An atom without the Pauli principle: 60 bosons around a charge 90

In atomic units and in the continuum, 60 bosons of unit mass around a fixed charge 90 have H = Σ (pᵢ²/2 − 90/rᵢ) + Σ 1/rᵢⱼ, with 1770 pairs. Bound the lowest energy E.

Final and intermediate bounds are rounded outwards (lower ones down, upper ones up), with their coefficients rounded in the safe direction. Gaps and percentages come from the printed numbers.

1. No repulsion. All 60 can be in 1s, so E ≥ −60·90²/2 = −243000.

2. Pair projections. Let Pᵢ project particle i on e^(−90r), outside which its energy is at least −2025/2. Two particles in e^(−90r) have ⟨r₁₂⟩ = 7/288, so by Cauchy–Schwarz 1/rᵢⱼ ≥ (288/7)PᵢPⱼ. With n = Σ Pᵢ,
H ≥ −60750 − 6075n/2 + (144/7)n(n − 1).
Raising n lowers this while n < 4725/64, so the worst n is 60: E ≥ −60750 − 182250 + 509760/7 = −1191240/7 ≥ −170200.

3. Hulthén screening. With v = δ/(e^(δr) − 1), 60 bosons in the potential −90v have at least S = −30(90 − δ/2)² = −243000 + 2700δ − 15δ²/2. A cloud with potential Q(1/r − v) turns p²/2 − 90/r into Q/90 of the screened operator plus 1 − Q/90 of the bare one, and each is filled separately. The kernel w = 1/r − v has a positive Fourier transform (Mathieu's inequality), and w(0) = δ/2. So the w-energy of 60 unit charges and a central −Q, self-energies included, isn't negative: Σ 1/rᵢⱼ ≥ QΣ w(rᵢ) − (60 + Q²)δ/4. Here and below, the rows show the best Q from a scan of integers, and a few others.
Q = 30: E ≥ (1/3)S − (2/3)·243000 − (60/4 + 900/4)δ ≥ −243000 + 660δ − 2.5δ², at least −199500 for δ = 130.
Q = 40: E ≥ (4/9)S − (5/9)·243000 − (60/4 + 1600/4)δ ≥ −243000 + 785δ − 3.334δ², at least −196900 for δ = 120.
Q = 60: E ≥ (2/3)S − (1/3)·243000 − (60/4 + 3600/4)δ ≥ −243000 + 885δ − 5δ², at least −203900 for δ = 88.

4. Onsager's inequality with a fitted potential. The kernel (1 − e^(−μr))/r < 1/r is positive definite, and completing its square about a potential u(r)/r with u(0) = 0 gives Σ 1/rᵢⱼ ≥ Σ u(rᵢ)/rᵢ − ½∫(u′² + u″²/μ²)dr − 30μ. Choose a positive orbital φ with the cusp 90, and read off the Φ = u/r that makes it the ground state of p²/2 − 90/r + Φ. The rows are at and near φ's optimized power.
For φ = y^0.5·e^(−60r) with y = 1/(1 + 60r), the level is −1800 and Φ = 3600y + 1350y². Then u′ = 2250y² + 2700y³, u″ = −60(4500y³ + 8100y⁴) and dr = −dy/(60y²), so
∫u′² = (2250²/3 + 2250·1350 + 0.8·1350²)/60 ≤ 103100, ∫u″² = 60·(0.8·2250² + 4·2250·1350 + 36·1350²/7) ≤ 1535000000,
and μ = 400 gives E ≥ −60·1800 − 103100/2 − 1535000000/(2·400²) − 12000 ≥ −176400.
For φ = y^0.9·e^(−54r) with y = 1/(1 + 40r), the level is −1458 and Φ = 3384y + 1368y². Then u′ = 2016y² + 2736y³, u″ = −40(4032y³ + 8208y⁴) and dr = −dy/(40y²), so
∫u′² = (2016²/3 + 2016·1368 + 0.8·1368²)/40 ≤ 140300, ∫u″² = 40·(0.8·2016² + 4·2016·1368 + 36·1368²/7) ≤ 956300000,
and μ = 300 gives E ≥ −60·1458 − 140300/2 − 956300000/(2·300²) − 9000 ≥ −172000.
For φ = y²·e^(−42r) with y = 1/(1 + 24r), the level is −882 and Φ = 3168y + 1728y². Then u′ = 1440y² + 3456y³, u″ = −24(2880y³ + 10368y⁴) and dr = −dy/(24y²), so
∫u′² = (1440²/3 + 1440·1728 + 0.8·1728²)/24 ≤ 232100, ∫u″² = 24·(0.8·1440² + 4·1440·1728 + 36·1728²/7) ≤ 647300000,
and μ = 300 gives E ≥ −60·882 − 232100/2 − 647300000/(2·300²) − 9000 ≥ −181600.

5. A trial state. All 60 in e^(−ζr), where ⟨1/r₁₂⟩ = 5ζ/8, have ⟨H⟩ = 30ζ² − 5400ζ + 4425ζ/4. At ζ = 1145/16, E ≤ −60·(1145/16)²/2 ≤ −153600.

Result: −170200 ≤ E ≤ −153600. Relative to the trial energy's rise above step 1, 89400, the gaps are 18.6% (pair projections), 48.4% (Onsager, Hulthén cloud) and 20.6% (Onsager, fitted orbital). The best product state has −155100 (uncertified), 15100 above the lower bound and 1500 below the upper. For the power 0.9, the terms in μ come to about 14300, or 77.7% of that bound's gap of 18400.

Second case. 60 bosons of unit mass around a fixed charge 120 have H = Σ (pᵢ²/2 − 120/rᵢ) + Σ 1/rᵢⱼ, with 1770 pairs.

1. No repulsion. All 60 can be in 1s, so E ≥ −60·120²/2 = −432000.

2. Pair projections. Let Pᵢ project particle i on e^(−120r), outside which its energy is at least −1800. Two particles in e^(−120r) have ⟨r₁₂⟩ = 7/384, so by Cauchy–Schwarz 1/rᵢⱼ ≥ (384/7)PᵢPⱼ. With n = Σ Pᵢ,
H ≥ −108000 − 5400n + (192/7)n(n − 1).
Raising n lowers this while n < 1575/16, so the worst n is 60: E ≥ −108000 − 324000 + 679680/7 = −2344320/7 ≥ −335000.

3. Hulthén screening. With v = δ/(e^(δr) − 1), 60 bosons in the potential −120v have at least S = −30(120 − δ/2)² = −432000 + 3600δ − 15δ²/2.
Q = 30: E ≥ (1/4)S − (3/4)·432000 − (60/4 + 900/4)δ ≥ −432000 + 660δ − 1.875δ², at least −374000 for δ = 180.
Q = 40: E ≥ (1/3)S − (2/3)·432000 − (60/4 + 1600/4)δ ≥ −432000 + 785δ − 2.5δ², at least −370400 for δ = 160.
Q = 60: E ≥ (1/2)S − (1/2)·432000 − (60/4 + 3600/4)δ ≥ −432000 + 885δ − 3.75δ², at least −379800 for δ = 120.

4. Onsager's inequality with a fitted potential. The kernel (1 − e^(−μr))/r < 1/r is positive definite, and completing its square about a potential u(r)/r with u(0) = 0 gives Σ 1/rᵢⱼ ≥ Σ u(rᵢ)/rᵢ − ½∫(u′² + u″²/μ²)dr − 30μ.
For φ = y^0.3·e^(−93r) with y = 1/(1 + 90r), the level is −4324.5 and Φ = 4941y + 1579.5y². Then u′ = 3361.5y² + 3159y³, u″ = −90(6723y³ + 9477y⁴) and dr = −dy/(90y²), so
∫u′² = (3361.5²/3 + 3361.5·1579.5 + 0.8·1579.5²)/90 ≤ 123100, ∫u″² = 90·(0.8·3361.5² + 4·3361.5·1579.5 + 36·1579.5²/7) ≤ 3880000000,
and μ = 500 gives E ≥ −60·4324.5 − 123100/2 − 3880000000/(2·500²) − 15000 ≥ −343800.
For φ = y^0.6·e^(−84r) with y = 1/(1 + 60r), the level is −3528 and Φ = 5184y + 1728y². Then u′ = 3456y² + 3456y³, u″ = −60(6912y³ + 10368y⁴) and dr = −dy/(60y²), so
∫u′² = (3456²/3 + 3456·1728 + 0.8·1728²)/60 ≤ 205800, ∫u″² = 60·(0.8·3456² + 4·3456·1728 + 36·1728²/7) ≤ 2928000000,
and μ = 500 gives E ≥ −60·3528 − 205800/2 − 2928000000/(2·500²) − 15000 ≥ −335500.
For φ = y·e^(−80r) with y = 1/(1 + 40r), the level is −3200 and Φ = 4800y + 1600y². Then u′ = 3200y² + 3200y³, u″ = −40(6400y³ + 9600y⁴) and dr = −dy/(40y²), so
∫u′² = (3200²/3 + 3200·1600 + 0.8·1600²)/40 ≤ 264600, ∫u″² = 40·(0.8·3200² + 4·3200·1600 + 36·1600²/7) ≤ 1674000000,
and μ = 400 gives E ≥ −60·3200 − 264600/2 − 1674000000/(2·400²) − 12000 ≥ −341600.

5. A trial state. All 60 in e^(−ζr), where ⟨1/r₁₂⟩ = 5ζ/8, have ⟨H⟩ = 30ζ² − 7200ζ + 4425ζ/4. At ζ = 1625/16, E ≤ −60·(1625/16)²/2 ≤ −309400.

Result: −335000 ≤ E ≤ −309400. Relative to the trial energy's rise above step 1, 122600, the gaps are 20.9% (pair projections), 49.8% (Onsager, Hulthén cloud) and 21.3% (Onsager, fitted orbital). The best product state has −310900 (uncertified). For the power 0.6, the terms in μ come to about 20900, or 80.1% of that bound's gap of 26100.